Sturmian bounds for H₇⁶⁺ as a piece of the square lattice

Nuclei 1–7, each of charge 1, are fixed in the xy plane at (0,0), (1,0), (2,0), (2,1), (2,2), (3,2) and (4,2), in units of 0.8. An electron in ℝ³, at distances r₁, …, r₇ from them, has H = −½Δ − 1/r₁ − … − 1/r₇ in atomic units. We enclose its ground energy E.

Bounds are rounded outwards (lower ones down, upper ones up), and the ratios Mv/v up for E's lower bound and down for its upper one. Gaps and percentages of −E come from the printed bounds.

The point group C₂h makes the sites within {1,7}, {2,6} and {3,5} equivalent. The table gives the distances Rᵢⱼ, the potential of the other charges Zⱼ, and ⟨H⟩ (rounded up) in each nucleus's own 1s orbital. Distances, overlaps and matrices are shown rounded, but used unrounded.
site | to 1 | to 2 | to 3 | to 4 | to 5 | to 6 | to 7 | Σ Zⱼ/Rᵢⱼ | 1s energy
1 | 0 | 0.8 | 1.6 | 1.79 | 2.26 | 2.88 | 3.58 | 3.50 | −3.41
2 | 0.8 | 0 | 0.8 | 1.13 | 1.79 | 2.26 | 2.88 | 4.73 | −4.06
3 | 1.6 | 0.8 | 0 | 0.8 | 1.6 | 1.79 | 2.26 | 4.75 | −4.15
4 | 1.79 | 1.13 | 0.8 | 0 | 0.8 | 1.13 | 1.79 | 5.39 | −4.49
Site 4 gives E ≤ −4.49, and merging all 7 units of charge gives E ≥ −24.5.

In the inner product of −½Δ + k²/2, k/rᵢ = Σₙ Pᵢₙ/n, where Pᵢₙ projects on the n² Sturmians of shell n about site i (hydrogen orbitals, all with exponent k). So H ≥ −k²/2 exactly when K = Σ ZᵢPᵢₙ/n is at most k (Birman–Schwinger). Past shell N, replacing 1/n by 1/(N+1) raises K and gives a lower bound on E, while replacing it by 0 gives an upper bound. As Σₙ Pᵢₙ = 1, either leaves a finite matrix.

For N = 1, K ≤ 3.5 + ½Σ ZᵢPᵢ₁, and that sum's nonzero eigenvalues are those of Mᵢⱼ = S(Rᵢⱼ)Zⱼ, with the overlap S(R) = (1+kR)e^(−kR). For a positive v, the top one lies between the least and greatest (Mv)ᵢ/vᵢ (Collatz–Wielandt). At k = 4.2, S(0.8) = 0.151, S(1.13) = 0.050, S(1.6) = 0.0093, S(1.79) = 0.0046, S(2.26) = 0.00078 and the rest are under 0.0005. Here are M, with its columns summed over equivalent sites, and a v:
M | 1,7 | 2,6 | 3,5 | 4 | v | Mv/v
1 | 1.000 | 0.152 | 0.010 | 0.005 | 1 | 1.348
2 | 0.152 | 1.001 | 0.156 | 0.050 | 2 | 1.386
3 | 0.010 | 0.156 | 1.009 | 0.151 | 3 | 1.269
4 | 0.009 | 0.099 | 0.303 | 1 | 3 | 1.373
So K ≤ 3.5 + 1.386/2 ≤ 4.2, and E ≥ −8.82.
For the upper bound, K ≥ Σ ZᵢPᵢ₁. At k = 2.25, S(0.8) = 0.463, S(1.13) = 0.278, S(1.6) = 0.126, S(1.79) = 0.090, S(2.26) = 0.037, S(2.88) = 0.011 and S(3.58) = 0.0029. Here are M, with its columns summed over equivalent sites, and a v:
M | 1,7 | 2,6 | 3,5 | 4 | v | Mv/v
1 | 1.003 | 0.474 | 0.163 | 0.090 | 6 | 2.286
2 | 0.474 | 1.037 | 0.553 | 0.278 | 10 | 2.291
3 | 0.163 | 0.553 | 1.126 | 0.463 | 11 | 2.264
4 | 0.180 | 0.556 | 0.926 | 1 | 13 | 2.293
So K reaches 2.264 ≥ 2.25, and E ≤ −2.53125.

More shells, with k tuned, give these bounds in interval arithmetic. Only functions invariant under C₂h are needed, as the ground state is positive.
N | functions | tail 7/(N+1) | lower | upper | gap/(−E) | time
1 | 4 | 7/2 | −8.69 | −2.56 | 113% | 20 ms
2 | 14 | 7/3 | −6.19 | −3.82 | 44% | 10 ms
3 | 36 | 7/4 | −5.65 | −4.66 | 18% | 20 ms
4 | 70 | 7/5 | −5.51 | −5.12 | 7.2% | 20 ms
6 | 196 | 1 | −5.454 | −5.390 | 1.2% | 50 ms
8 | 420 | 7/9 | −5.445 | −5.424 | 0.39% | 0.1 s
12 | 1274 | 7/13 | −5.4403 | −5.4348 | 0.10% | 1.4 s
14 | 1960 | 7/15 | −5.4397 | −5.4360 | 0.068% | 3.3 s
From N = 8 to 14 the gap falls like N^−3.1. The upper bound passes site 4's −4.49 by N = 3. An uncertified Ritz calculation in 301 Gaussians gives −5.4382.

A cut only misprices the weight beyond it. Here, uncertified, are the N = 14 trial state's weights ⟨Pᵢₙ⟩ in percent, the Gaussians' ⟨1/rᵢ⟩ = −∂E/∂Zᵢ, and the same derivative of the N = 2 lower bound.
site | n=1 | 2 | 3 | 4 | 5 | 6 | n>6 | ⟨1/rᵢ⟩ | at N=2
1 | 2.3 | 9.8 | 23.0 | 28.9 | 20.1 | 8.4 | 7.5 | 0.598 | 0.978
2 | 15.9 | 27.8 | 29.0 | 16.6 | 6.3 | 2.1 | 2.3 | 0.960 | 1.31
3 | 24.9 | 37.4 | 24.0 | 9.2 | 2.5 | 0.8 | 1.2 | 1.15 | 1.45
4 | 50.8 | 35.2 | 11.6 | 1.0 | 0.7 | 0.2 | 0.5 | 1.53 | 1.77
So ⟨−½Δ⟩ ≈ −5.438 + 2×0.598 + 2×0.960 + 2×1.15 + 1.53 ≈ 1.5. Cutting only some sites from 8 shells to 2 drops the lower bound from −5.445 to −5.826 for {1,7} (7.0% of −E), −5.590 for {2,6} (2.7%), −5.520 for {3,5} (1.4%) and −5.453 for {4} (0.15%).

Changing the charge of {1,7}, at N = 8:
charge | E
0.25 | [−4.563, −4.551]
0.5 | [−4.853, −4.839]
0.75 | [−5.147, −5.129]
1 | [−5.445, −5.424]
1.25 | [−5.748, −5.722]
1.5 | [−6.060, −6.027]
E is concave in it, with slope −2⟨1/r₁⟩. So the chords from 1 to 0.25 and 1.5 prove 0.57 ≤ ⟨1/r₁⟩ ≤ 0.636.